Choosing N-representability conditions beyond P, Q and G: two C–H σ bonds and one C–Se σ bond of methaneselenol with its C–Se–H6 angle at 165°

Methaneselenol (CH₄Se, SMILES C[SeH]), with its C–Se–H6 angle set to 165°. Bond lengths in Å: C–Se 1.96; C–H3, C–H5 1.09. We keep 6 electrons in 6 localized RHF/def2-SVP orbitals, and freeze the other 38. Filled in the mean field: 1 = σ(C–H3), 2 = σ(C–H5), 3 = σ(C–Se). Empty: 4 = σ*(C–Se), 5 = σ*(C–H3), 6 = σ*(C–H5).

H = Σ h_pq E_pq + ½ Σ (pq|rs)(E_pq E_rs − δ_qr E_ps), where E_pq = a_p†a_q + b_p†b_q, and a and b annihilate up and down electrons. Our bounds are for this finite model, defined by these rounded integrals, with h_pq = h_qp, (pq|rs) = (qp|rs) = (rs|pq) and all others zero. Repulsion integrals under 12 were replaced by their mean field. All energies are in millihartree.
h11 = −2920, h22 = −2920, h33 = −2606, h44 = −2210, h55 = −2038, h66 = −2038, h12 = −141, h13 = −108, h14 = −28, h15 = −302, h16 = −54, h23 = −108, h24 = −28, h25 = −54, h26 = −302, h34 = −388, h35 = −46, h36 = −46, h45 = 29, h46 = 29, h56 = 19
(11|11) = 706, (11|22) = 411, (11|33) = 353, (11|44) = 422, (11|55) = 635, (11|66) = 414, (22|22) = 706, (22|33) = 353, (22|44) = 422, (22|55) = 414, (22|66) = 635, (33|33) = 538, (33|44) = 483, (33|55) = 347, (33|66) = 347, (44|44) = 521, (44|55) = 419, (44|66) = 419, (55|55) = 627, (55|66) = 416, (66|66) = 627
(12|12) = 16, (13|13) = 13, (14|14) = 25, (15|15) = 152, (16|16) = 20, (23|23) = 13, (24|24) = 25, (25|25) = 20, (26|26) = 152, (34|34) = 116, (45|45) = 23, (46|46) = 23, (56|56) = 20
(11|12) = 18, (11|24) = −13, (11|25) = 27, (11|26) = 95, (11|34) = 105, (11|35) = 23, (11|46) = −27, (22|12) = 18, (22|14) = −13, (22|15) = 95, (22|16) = 27, (22|34) = 105, (22|36) = 23, (22|45) = −27, (33|13) = 22, (33|14) = 27, (33|15) = 63, (33|23) = 22, (33|24) = 27, (33|26) = 63, (33|56) = −14, (44|13) = 17, (44|14) = 17, (44|15) = 99, (44|23) = 17, (44|24) = 17, (44|26) = 99, (44|34) = 74, (44|56) = −15, (55|25) = 20, (55|26) = 98, (55|34) = 106, (55|35) = 18, (55|46) = −21, (66|15) = 98, (66|16) = 20, (66|34) = 106, (66|36) = 18, (66|45) = −21
(12|16) = 16, (12|25) = 16, (12|56) = 14, (13|14) = 16, (13|45) = 13, (14|35) = 12, (14|45) = 21, (15|26) = 40, (15|34) = 42, (16|25) = 14, (16|56) = 17, (23|24) = 16, (23|46) = 13, (24|36) = 12, (24|46) = 21, (25|56) = 17, (26|34) = 42, (35|45) = 14, (36|46) = 14

How cheaply can we bound the energy E of the lowest singlet to within 0.7? The variational 2-RDM (two-electron reduced density matrix) lower bound, or bootstrap, is a semidefinite program. Its unknowns are the one- and two-body moments (expectation values), and it minimizes ⟨H⟩ under conditions that the true state meets. The moments that it finds, the minimizer, need not be those of any state. They can be taken real, and averaged over spin rotations. We start with the sum rules ⟨N⟩ = 6, ⟨E_pq N⟩ = 6⟨E_pq⟩ and ⟨S²⟩ = 0, and with ⟨O†O⟩ ≥ 0 for every O that removes two electrons (the P condition), adds two (Q) or moves one (G). At each step we try further conditions, going on to larger ones, up to a limit, if none gains much. We shortlist them by their results, and from that list keep the cheapest that meets the target, or else the cheapest that gains at least nine tenths as much as the best.

For orbital 1, say, α1 = a1†a1, β1 = b1†b1, α1′ = 1 − α1, n1 = E11, m1 = 2 − n1, S1 is its spin, and z1, s1 and d1 project on zero, single and double occupation. A configuration lists the number of electrons in each orbital. The upper bound comes from a truncated configuration-interaction (CI) trial state, here multireference CISD (up to two electrons moved from 222000 or 220200), at −10603.75. Its main configurations, with their weights rounded down, are 222000 97.2%, 220200 0.77%, 022020 0.73%, 202002 0.73%, 121110 0.14%, 211101 0.14%. We build several such states with the help of full CI, which is affordable here, and pick one with a small error. Full CI also guides the search, by showing how much is left to gain. Numbers are computed in floating point unless they are called proved. Proved bounds are rounded outwards. Unproved energies and gains can be off by 1 in their last digit, as we round them so that they add up. Working uses the printed numbers, an expectation value given without working uses the unrounded moments, and a 0 may be a small number rounded.

Step 1. P, Q and G give −10608.05, which leaves a gap of 4.30. We show a few of the moments, rounded, in units of 10⁻⁴. We mostly pick ones that differ a lot from the trial state's, or that a test below depends on.
moment | meaning | trial state | minimizer
z1 | σ(C–H3) empty | 77 | 96
m2n6 | holes in σ(C–H5) times electrons in σ*(C–H5) | 326 | 392
n4n5 | electrons in σ*(C–Se) times electrons in σ*(C–H3) | 19 | 71
n4n6 | electrons in σ*(C–Se) times electrons in σ*(C–H5) | 19 | 71
E51² | a pair from σ(C–H3) to σ*(C–H3) | −1710 | −1872
E31E54 | electrons from σ(C–H3) to σ(C–Se) and from σ*(C–Se) to σ*(C–H3) | −131 | −190
E32E64 | electrons from σ(C–H5) to σ(C–Se) and from σ*(C–Se) to σ*(C–H5) | −131 | −190
Against the trial state, the minimizer changes the terms of H that move no electrons by +5.9. Among the others, it saves most on moving a pair from σ(C–H3) to σ*(C–H3) (−2.5), then a pair from σ(C–H5) to σ*(C–H5) (−2.5), then a pair from σ(C–Se) to σ*(C–Se) (−1.7).
With K = n4 + n5 + n6 electrons excited, ⟨K(K − 1)⟩/⟨K⟩ would be 1 for double excitations alone. It is 1.02 in the trial state and 1.48 in the minimizer, whose excitations come in larger bunches.

Erdahl's T1 condition is ⟨O†O + OO†⟩ ≥ 0 for any sum O of products of three annihilators. The three-body terms cancel. T2 is like T1, but for products of a creator followed by two annihilators. The negative eigenvalues of the whole T1 matrix, over spin orbitals, add up to −618 in those units, with most weight on products of the orbitals 134 (7%), 234 (7%), 145 (6%) and 246 (6%). Those of T2 add up to −3128, led by 4†34 (3%), 5†34 (3%), 6†34 (3%) and 4†15 (3%).

To find the numbered tests, we scan thousands of simple inequalities at the minimizer, and pick a few that it breaks, favouring short ones with a large estimated gain. For contrast, we sometimes add one that it meets.

(1) This tests the amplitude for moving two electrons from σ(C–H3) and σ*(C–Se) to σ(C–Se) and σ*(C–H3) with the T2 operators u = b1†a1b3, v = b5†a1b4 and w = a5†a1a4, writing (u,v) for ⟨u†v + vu†⟩.
(u,u) = ⟨α1β1′β3 + α1′β1β3′⟩ = ⟨β1′ − α1′β1′ + α1′β3′ − β1′β3′⟩ = 103 − 96 + 18 − 13 = 12
(v,v) = ⟨α1β4β5′ + α1′β4′β5⟩ = ⟨β4 − α1′β4 + α1′β5 − β4β5⟩ = 113 − 21 + 95 − 16 = 171
(w,w) = ⟨α1α4α5′ + α1′α4′α5⟩ = ⟨α4 − α1′α4 + α1′α5 − α4α5⟩ = 113 − 17 + 101 − 16 = 181
(u,v) = ⟨b3†b5†b4b1⟩ = −57
(u,w) = ⟨a5†b3†b1a4⟩ = −38
(v,w) = ⟨a4†b5†b4a5⟩ = 4
For O = 6u + 2v + w, (O,O) = 36(12) + 4(171) + 181 + 24(−57) + 12(−38) + 4(4) = −511, which is impossible. The trial state gives 265. Mixing in 511/776 ≈ 66% of the trial state would repair it, so alone it can close at most that much of the gap.

(2) This tests the amplitude for moving two electrons from σ(C–H5) and σ*(C–Se) to σ(C–Se) and σ*(C–H5) with the T1 operators u = a2a4b6, v = a2b4a6 and w = a3a6b6.
(u,u) = ⟨α2α4β6 + α2′α4′β6′⟩ = ⟨α2′ − α2′α4 − α2′β6 + α4β6⟩ = 103 − 17 − 95 + 20 = 11
(v,v) = ⟨α2β4α6 + α2′β4′α6′⟩ = ⟨α2′ − α2′β4 − α2′α6 + β4α6⟩ = 103 − 21 − 101 + 20 = 1
(w,w) = ⟨α3α6β6 + α3′α6′β6′⟩ = ⟨α3′ − α3′α6 − α3′β6 + α6β6⟩ = 111 − 14 − 18 + 94 = 173
(u,v) = ⟨−a4†b6†b4a6⟩ = −4
(u,w) = ⟨a3†a6†a4a2⟩ = −57
(v,w) = ⟨−a3†b6†b4a2⟩ = 38
For O = 2u − 2v + w, (O,O) = 4(11) + 4(1) + 173 − 8(−4) + 4(−57) − 4(38) = −127, which is impossible. The trial state gives 23.3.

Braces limit O to some orbitals. Three sets in braces give the orbitals for each of O's three factors. Doublet or quartet limits O to that spin.
A condition's cost is its number of Lagrange multipliers: one for an equation or inequality, and r(r + 1)/2 for each spin block with r rows, which makes 2034 for P, Q and G. Its least eigenvalue is that of its matrix at the current minimizer, in the moments' units, with a row for each distinct product of operators. Its gain is the rise in the bound when we add it and solve again.
To search for good orbitals for a type of condition, we estimate the gains of many choices, solve with up to three of the most promising, and list the best. Other candidates may just take the orbitals of a numbered test. In all we solve with 16 conditions, and list 8.
condition | cost | least eigenvalue | gain
(1) alone | 1 | – | 0.30
(1) with any coefficients | 6 | −13 | 0.30
T1 on {6}{2,3}{4,6} | 24 | −14 | 0.31
T1 on {1,4,5} | 37 | −4.3 | 0.14
T2 on {3,4}†{1,5}{1,5} | 39 | −13 | 0.41
quartet T2 on {1,4}†{1,4,5}{3,4,5} | 78 | −10 | 0.46
T1 on {2,3,4,6} | 220 | −16 | 0.99
T1 on {1,2,5,6} | 220 | −11 | 0.93
We keep T1 on {2,3,4,6}, and the gap falls to 3.31.

Step 2. The unit is now 10⁻⁵.
moment | meaning | trial state | minimizer
d5 | σ*(C–H3) doubly occupied | 762 | 954
m1n4 | holes in σ(C–H3) times electrons in σ*(C–Se) | 274 | 828
m1n5 | holes in σ(C–H3) times electrons in σ*(C–H3) | 3263 | 3918
n4n5 | electrons in σ*(C–Se) times electrons in σ*(C–H3) | 185 | 762
E51² | a pair from σ(C–H3) to σ*(C–H3) | −17100 | −18677
⟨K(K − 1)⟩/⟨K⟩ is 1.42, against 1.02 in the trial state.

The negative eigenvalues of T1 add up to −5030, led by 135 (8%), 145 (8%), 125 (8%) and 345 (7%). Those of T2 add up to −23960, led by 4†15 (4%), 3†15 (4%), 1†34 (4%) and 5†15 (4%).

(3) This tests the amplitude for moving two electrons from σ(C–H3) and σ*(C–Se) to σ(C–Se) and σ*(C–H3) with the T1 operators u = a1b3a5, v = b1a3a5 and w = a1b1a4.
(u,u) = ⟨α1β3α5 + α1′β3′α5′⟩ = ⟨α5 + α1′β3′ − α1′α5 − β3′α5⟩ = 1023 + 200 − 1010 − 187 = 26
(v,v) = ⟨β1α3α5 + β1′α3′α5′⟩ = ⟨α5 + β1′α3′ − β1′α5 − α3′α5⟩ = 1023 + 200 − 949 − 154 = 120
(w,w) = ⟨α1β1α4 + α1′β1′α4′⟩ = ⟨α4 + α1′β1′ − α1′α4 − β1′α4⟩ = 1117 + 954 − 187 − 228 = 1656
(u,v) = ⟨−a1†b3†b1a3⟩ = −47
(u,w) = ⟨a5†b3†b1a4⟩ = −354
(v,w) = ⟨−a3†a5†a4a1⟩ = 546
For O = 2u − 2v + w, (O,O) = 4(26) + 4(120) + 1656 − 8(−47) + 4(−354) − 4(546) = −984, which is impossible. The trial state gives 296. So alone it can close at most 984/1280 ≈ 77% of the gap.

(4) Let T = S4 + S5 + S6, the spin of σ*(C–Se), σ*(C–H3) and σ*(C–H5), and X = s4 − s5 − s6. If just 4 is singly occupied, X = 1 and a spin is left over, so T² ≥ ¾. Otherwise X ≤ 0. So T² ≥ ¾X.
⟨T² − ¾X⟩ = ⟨(3/2) s5 + (3/2) s6 + 2 S4·S5 + 2 S4·S6 + 2 S5·S6⟩ = (3/2)(140) + (3/2)(223) + 2(−74) + 2(−114) + 2(−34) = 100.5, so it holds. The trial state gives 332.

(5) This tests the amplitude for moving two electrons from σ(C–H3) and σ*(C–Se) to σ(C–Se) and σ*(C–H3) with the T2 operators u = b5†a1a5, v = b4†a3a5 and w = b6†a2a5.
(u,u) = ⟨α1α5β5′ + α1′α5′β5⟩ = ⟨α5 − α1′α5 + α1′β5 − α5β5⟩ = 1023 − 1010 + 949 − 954 = 8
(v,v) = ⟨α3β4′α5 + α3′β4α5′⟩ = ⟨α5 + α3′β4 − α3′α5 − β4α5⟩ = 1023 + 956 − 154 − 215 = 1610
(w,w) = ⟨α2α5β6′ + α2′α5′β6⟩ = ⟨α5 − α2′α5 + α2′β6 − α5β6⟩ = 1023 − 130 + 890 − 127 = 1656
(u,v) = ⟨−a3†b5†b4a1⟩ = 354
(u,w) = ⟨−a1†b6†b5a2⟩ = 294
(v,w) = ⟨−a3†b6†b4a2⟩ = 260
For O = 7u − v − w, (O,O) = 49(8) + 1610 + 1656 − 14(354) − 14(294) + 2(260) = −4894, which is impossible. The trial state gives 257.

We solve with 11 conditions, and list 7.
condition | cost | least eigenvalue | gain
(3) alone | 1 | – | 0.18
(5) with any coefficients | 6 | −98 | 0.36
T1 on {1,4,5} | 37 | −46 | 0.13
T1 on {5}{1,5}{2,3,4,6} | 88 | −128 | 0.48
T1 on {1,2,5,6} | 220 | −104 | 0.65
T1 on {1,3,4,5} | 220 | −159 | 0.73
quartet T2 on {2,3,4,5}†{1,4,5}{3,4,5} | 300 | −150 | 0.57
We keep T1 on {1,3,4,5}, and the gap falls to 2.58.

Step 3. The unit is now 10⁻⁴.
moment | meaning | trial state | minimizer
d6 | σ*(C–H5) doubly occupied | 76 | 89
m1m2 | holes in σ(C–H3) times holes in σ(C–H5) | 12 | 64
m1n6 | holes in σ(C–H3) times electrons in σ*(C–H5) | 15 | 63
m2n6 | holes in σ(C–H5) times electrons in σ*(C–H5) | 326 | 372
E51² | a pair from σ(C–H3) to σ*(C–H3) | −1710 | −1828
⟨K(K − 1)⟩/⟨K⟩ is 1.34, against 1.02 in the trial state.

The negative eigenvalues of T1 add up to −376, led by 125 (10%), 126 (10%), 345 (7%) and 346 (7%). Those of T2 add up to −1702, led by 5†26 (3%), 6†15 (3%), 5†15 (3%) and 6†26 (3%).

(6) This tests the amplitude for moving a pair from σ(C–H3) to σ(C–H5) with the T1 operators u = a1b2a5, v = a2b2a6 and w = a1b1a6.
(u,u) = ⟨α1β2α5 + α1′β2′α5′⟩ = ⟨α5 + α1′β2′ − α1′α5 − β2′α5⟩ = 99 + 18 − 97 − 17 = 3
(v,v) = ⟨α2β2α6 + α2′β2′α6′⟩ = ⟨α6 + α2′β2′ − α2′α6 − β2′α6⟩ = 99 + 91 − 97 − 89 = 4
(w,w) = ⟨α1β1α6 + α1′β1′α6′⟩ = ⟨α6 + α1′β1′ − α1′α6 − β1′α6⟩ = 99 + 91 − 14 − 17 = 159
(u,v) = ⟨a2†a6†a5a1⟩ = −2
(u,w) = ⟨a6†b1†b2a5⟩ = −25
(v,w) = ⟨a2†b2†b1a1⟩ = 32
For O = 3u − 3v + w, (O,O) = 9(3) + 9(4) + 159 − 18(−2) + 6(−25) − 6(32) = −84, which is impossible. The trial state gives 46. So alone it can close at most 84/130 ≈ 65% of the gap.

(7) This tests the amplitude for moving two electrons from σ(C–H5) and σ*(C–H3) to σ(C–H3) and σ*(C–H5) with the T2 operators u = b6†a2a6, v = b4†a2a4, w = b6†a1a5 and x = b5†a1a6.
(u,u) = ⟨α2α6β6′ + α2′α6′β6⟩ = ⟨α6 − α2′α6 + α2′β6 − α6β6⟩ = 99 − 97 + 89 − 89 = 2
(v,v) = ⟨α2α4β4′ + α2′α4′β4⟩ = ⟨α4 − α2′α4 + α2′β4 − α4β4⟩ = 109 − 12 + 17 − 91 = 23
(w,w) = ⟨α1α5β6′ + α1′α5′β6⟩ = ⟨α5 − α1′α5 + α1′β6 − α5β6⟩ = 99 − 97 + 17 − 14 = 5
(x,x) = ⟨α1β5′α6 + α1′β5α6′⟩ = ⟨α6 + α1′β5 − α1′α6 − β5α6⟩ = 99 + 89 − 14 − 14 = 160
(u,v) = ⟨−a4†b6†b4a6⟩ = −8
(u,w) = ⟨a2†a6†a5a1⟩ = −2
(u,x) = ⟨−a1†b6†b5a2⟩ = 25
(v,w) = 0
(v,x) = 0
(w,x) = ⟨−a6†b6†b5a5⟩ = −29
For O = 5u + 2v − 2w − x, (O,O) = 25(2) + 4(23) + 4(5) + 160 + 20(−8) − 20(−2) − 10(25) − 8(0) − 4(0) + 4(−29) = −164, which is impossible. The trial state gives 47.

We solve with 9 conditions, and list 5.
condition | cost | least eigenvalue | gain
(6) alone | 1 | – | 0.15
(7) with any coefficients | 10 | −4.7 | 0.25
T1 on {1,2,5,6} | 220 | −10 | 0.60
T1 on {1,2}{5,6}{1,2,4,6} | 289 | −14 | 0.63
T2 on {2,6}†{1,5}{2,5,6} | 308 | −7.8 | 0.20
We keep T1 on {1,2,5,6}, and the gap falls to 1.98.

Step 4. The unit is now 10⁻⁵.
moment | meaning | trial state | minimizer
d5 | σ*(C–H3) doubly occupied | 762 | 842
d6 | σ*(C–H5) doubly occupied | 762 | 842
m1m2 | holes in σ(C–H3) times holes in σ(C–H5) | 124 | 528
m1n6 | holes in σ(C–H3) times electrons in σ*(C–H5) | 150 | 481
E51² | a pair from σ(C–H3) to σ*(C–H3) | −17100 | −17843
Against the trial state, the minimizer changes the terms of H that move no electrons by +4.12. Among the others, it saves most on moving a pair from σ(C–H3) to σ*(C–H3) (−1.13), then a pair from σ(C–H5) to σ*(C–H5) (−1.13), then two electrons from σ(C–H3) and σ(C–Se) to σ*(C–Se) and σ*(C–H3) (−0.64).
⟨K(K − 1)⟩/⟨K⟩ is 1.29, against 1.02 in the trial state.

The negative eigenvalues of T1 add up to −2846, led by 145 (8%), 246 (8%), 135 (7%) and 236 (7%). Those of T2 add up to −13338, led by 4†15 (3%), 4†26 (3%), 1†34 (3%) and 2†34 (3%).

(8) This tests the spins and occupations of σ*(C–Se), σ*(C–H3) and σ*(C–H5) with the T2 operators u = b5†a4a5, v = b6†a4a6, w = b3†a3a4 and x = b6†a1a6.
(u,u) = ⟨α4α5β5′ + α4′α5′β5⟩ = ⟨β5 + α4α5 − α4β5 − α5β5⟩ = 58
(v,v) = ⟨α4α6β6′ + α4′α6′β6⟩ = ⟨β6 + α4α6 − α4β6 − α6β6⟩ = 58
(w,w) = ⟨α3β3′α4 + α3′β3α4′⟩ = ⟨α3′ − α3′β3′ − α3′α4 + β3′α4⟩ = 75
(x,x) = ⟨α1α6β6′ + α1′α6′β6⟩ = ⟨α6 − α1′α6 + α1′β6 − α6β6⟩ = 165
(u,v) = ⟨−a5†b6†b5a6⟩ = −57
(u,w) = ⟨a3†b5†b3a5⟩ = −45
(u,x) = 0
(v,w) = ⟨a3†b6†b3a6⟩ = −45
(v,x) = ⟨a4†a1α6 − a4†a1β6⟩ = 30
(w,x) = 0
For O = 4u + 4v + 3w − x, (O,O) = 16(58) + 16(58) + 9(75) + 165 + 32(−57) + 24(−45) − 8(0) + 24(−45) − 8(30) − 6(0) = −1528, which is impossible. The trial state gives 559. So alone it can close at most 1528/2087 ≈ 73% of the gap.

T2′ extends T2 by letting each of its two squares add its own single annihilators, on any of the same orbitals, to O. We can ask that a few orbitals have a positive reduced density matrix, with only the electron numbers and spins that the other orbitals can complete. Its higher moments are new unknowns, shared with any other condition on those orbitals. Occupation probabilities are only the diagonal of a density matrix: each pattern of up and down electrons on the orbitals gets a nonnegative probability. A density matrix has a row for each allowed state. Higher moments are chosen to make the least eigenvalue as large as possible, even where kept conditions share them.
We solve with 26 conditions, and list 11.
condition | cost | least eigenvalue | gain
(8) alone | 1 | – | 0.07
occupation probabilities of {1,2,4} | 36 | 2.7 | 0.00
quartet T2 on {1,2,3,4}†{2,4}{3,4} | 78 | −20 | 0.01
T1 on {1,2,3,4} | 220 | −27 | 0.05
T1 on {1,3}{2,3}{4,5,6} | 276 | −75 | 0.20
density matrices of {1,2,4}, {1,4,6} and {3,5,6} | 315 | −15 | 0.27
quartet T2 on {1,2,4}†{2,3,6}{1,3,4,6} | 378 | −69 | 0.20
T1 on {1,2}{4,5,6}{1,2,3,4} | 686 | −91 | 0.32
density matrix of {1,2,3,4} | 860 | −4.7 | 0.57
T1 on {1,2,4,5,6} | 875 | −95 | 0.33
T2′ on {1,2,3}†{1,2}{2,4,5,6} | 1884 | −90 | 0.22
We keep the density matrix of {1,2,3,4}, and the gap falls to 1.41.

Step 5. The unit is now 10⁻⁴.
moment | meaning | trial state | minimizer
d5 | σ*(C–H3) doubly occupied | 76 | 82
n4 | electrons in σ*(C–Se) | 201 | 216
m1m2 | holes in σ(C–H3) times holes in σ(C–H5) | 12 | 34
E51² | a pair from σ(C–H3) to σ*(C–H3) | −1710 | −1770
E21E65 | electrons from σ(C–H3) to σ(C–H5) and from σ*(C–H3) to σ*(C–H5) | −10 | −21

The negative eigenvalues of T1 add up to −141, led by 145 (11%), 246 (11%), 135 (10%) and 236 (10%). Those of T2 add up to −481, led by 5†26 (4%), 6†15 (4%), 5†15 (4%) and 6†26 (4%).

(9) This tests the amplitude for moving two electrons from σ(C–H3) and σ*(C–Se) to σ(C–Se) and σ*(C–H3) with the T1 operators u = a1a4b5, v = a2a4b6, w = a3a5b5 and x = a3a6b6.
(u,u) = ⟨α1α4β5 + α1′α4′β5′⟩ = ⟨α1′ − α1′α4 − α1′β5 + α4β5⟩ = 16
(v,v) = ⟨α2α4β6 + α2′α4′β6′⟩ = ⟨α2′ − α2′α4 − α2′β6 + α4β6⟩ = 16
(w,w) = ⟨α3α5β5 + α3′α5′β5′⟩ = ⟨α3′ − α3′α5 − α3′β5 + α5β5⟩ = 168
(x,x) = ⟨α3α6β6 + α3′α6′β6′⟩ = ⟨α3′ − α3′α6 − α3′β6 + α6β6⟩ = 168
(u,v) = ⟨a2†b6†b5a1⟩ = −7
(u,w) = ⟨a3†a5†a4a1⟩ = −49
(u,x) = 0
(v,w) = 0
(v,x) = ⟨a3†a6†a4a2⟩ = −49
(w,x) = ⟨a6†b6†b5a5⟩ = 21
For O = 4u + 4v + w + x, (O,O) = 16(16) + 16(16) + 168 + 168 + 32(−7) + 8(−49) + 8(0) + 8(0) + 8(−49) + 2(21) = −118, which is impossible. The trial state gives 34. So alone it can close at most 118/152 ≈ 78% of the gap.

(10) This tests the amplitude for moving two electrons from σ(C–H3) and σ*(C–Se) to σ(C–Se) and σ*(C–H3) with the T2 operators u = b5†a1a5, v = b5†a2a6, w = b3†a1a3 and x = b4†a3a5.
(u,u) = ⟨α1α5β5′ + α1′α5′β5⟩ = ⟨α5 − α1′α5 + α1′β5 − α5β5⟩ = 96 − 92 + 83 − 82 = 5
(v,v) = ⟨α2β5′α6 + α2′β5α6′⟩ = ⟨α6 + α2′β5 − α2′α6 − β5α6⟩ = 96 + 10 − 92 − 9 = 5
(w,w) = ⟨α1α3β3′ + α1′α3′β3⟩ = ⟨β3′ + α1′α3′ − α1′β3′ − α3′β3′⟩ = 102 + 5 − 11 − 83 = 13
(x,x) = ⟨α3β4′α5 + α3′β4α5′⟩ = ⟨α5 + α3′β4 − α3′α5 − β4α5⟩ = 96 + 87 − 7 − 12 = 164
(u,v) = ⟨a2†a6†a5a1⟩ = −3
(u,w) = ⟨−a3†b5†b3a5⟩ = 2
(u,x) = ⟨−a3†b5†b4a1⟩ = 26
(v,w) = 0
(v,x) = 0
(w,x) = ⟨a5†b3†b4a1⟩ = 23
For O = 5u + 3v + w − x, (O,O) = 25(5) + 9(5) + 13 + 164 + 30(−3) + 10(2) − 10(26) + 6(0) − 6(0) − 2(23) = −29, which is impossible. The trial state gives 45.

Three-positivity is ⟨O†O⟩ ≥ 0 for every O with terms of degree one and three, with the three-body moments as new unknowns.
We solve with 21 conditions, and list 12. From a long list like this one we also drop some at random, but never the best of all.
condition | cost | least eigenvalue | gain
(9) alone | 1 | – | 0.11
T1 on {1,2,4,6} | 220 | −1.6 | 0.07
T1 on {5,6}{1,2,3}{4,5,6} | 345 | −4.7 | 0.23
T2 on {1,2,6}†{1,2,5}{1,2,5} | 423 | −2.1 | 0.03
quartet T2 on {1,2,4,5,6}†{1,5,6}{2,5,6} | 465 | −1.5 | 0.01
T1 on {1,5,6}{1,2,4,6}{2,4,5,6} | 796 | −3.1 | 0.29
T1 on {1,2,4,5,6} | 875 | −3.1 | 0.30
three-positivity on {1,2,5} | 1094 | −0.03 | 0.00
T2 on {3,4,5}†{1,2,3}{3,5,6} | 1626 | −1.6 | 0.04
density matrices of {1,2,4,6} and {1,2,5,6} | 1720 | −0.17 | 0.53
all of T1 | 2695 | −7.6 | 0.59
T2′ on {1,2,4,5,6}†{2,5}{1,2,3,5,6} | 4908 | −5.4 | 0.26
We keep all of T1, and the gap falls to 0.82.

Step 6. The unit is now 10⁻⁵.
moment | meaning | trial state | minimizer
d6 | σ*(C–H5) doubly occupied | 762 | 804
m1 | holes in σ(C–H3) | 1827 | 1932
m1m2 | holes in σ(C–H3) times holes in σ(C–H5) | 124 | 243
S2·S6 | spin correlation of σ(C–H5) and σ*(C–H5) | −111 | −126
E51² | a pair from σ(C–H3) to σ*(C–H3) | −17100 | −17586

(11) This tests the amplitude for moving two electrons from σ(C–H5) and σ*(C–Se) to σ(C–Se) and σ*(C–H5) with the T2 operators u = b6†a2a6, v = b4†a3a6 and w = b5†a1a6.
(u,u) = ⟨α2α6β6′ + α2′α6′β6⟩ = ⟨α6 − α2′α6 + α2′β6 − α6β6⟩ = 938 − 901 + 817 − 804 = 50
(v,v) = ⟨α3β4′α6 + α3′β4α6′⟩ = ⟨α6 + α3′β4 − α3′α6 − β4α6⟩ = 938 + 845 − 47 − 94 = 1642
(w,w) = ⟨α1β5′α6 + α1′β5α6′⟩ = ⟨α6 + α1′β5 − α1′α6 − β5α6⟩ = 938 + 817 − 47 − 67 = 1641
(u,v) = ⟨−a3†b6†b4a2⟩ = 233
(u,w) = ⟨−a1†b6†b5a2⟩ = 223
(v,w) = ⟨−a3†b5†b4a1⟩ = 233
For O = 8u − v − w, (O,O) = 64(50) + 1642 + 1641 − 16(233) − 16(223) + 2(233) = −347, which is impossible. The trial state gives 221. So alone it can close at most 347/568 ≈ 61% of the gap.

We solve with 7 conditions, and list 5.
condition | cost | least eigenvalue | gain
(11) alone | 1 | – | 0.01
(11) with any coefficients | 6 | −5.0 | 0.01
three-positivity on {1,2,5} | 1094 | 1.2 | 0.00
density matrices of {1,2,3,5} and {1,2,5,6} | 1720 | −0.60 | 0.15
density matrices of {1,2,4,6} and {1,2,5,6} | 1720 | −0.60 | 0.14
We keep the density matrices of {1,2,3,5} and {1,2,5,6}, and the gap falls to 0.67.

These six additions cost 5935, and meet the target. Leaving out each addition in turn would lose 0.00, 0.00, 0.00, 0.17, 0.21 and 0.15. So T1 on {2,3,4,6}, the costliest that the target can spare, could now be dropped, which would save 220 and leave a gap of 0.67. For comparison, P, Q and G would leave 1.02 with all of T1 at a cost of 2695, or 0.46 with all of T2′ at a cost of 30201.

For the conditions that we kept, the Lagrange multipliers write H as a constant plus terms with nonnegative expectation values (a sum-of-squares certificate, too long to print). Rounding them and the trial state, checking in exact arithmetic and rounding the result outwards proves −10604.43 ≤ E ≤ −10603.75.
Evaluating the certificate in the trial state shows where the remaining gap is, rounded so as to add up: 0.05 in P, 0.04 in Q, 0.43 in G, 0.03 in the density matrix of {1,2,3,4}, 0.05 in all of T1 and 0.07 in the density matrices of {1,2,3,5} and {1,2,5,6}. The other conditions have under 0.01 each. Full CI gives −10604.17, so 0.42 of the gap is the trial state's own error.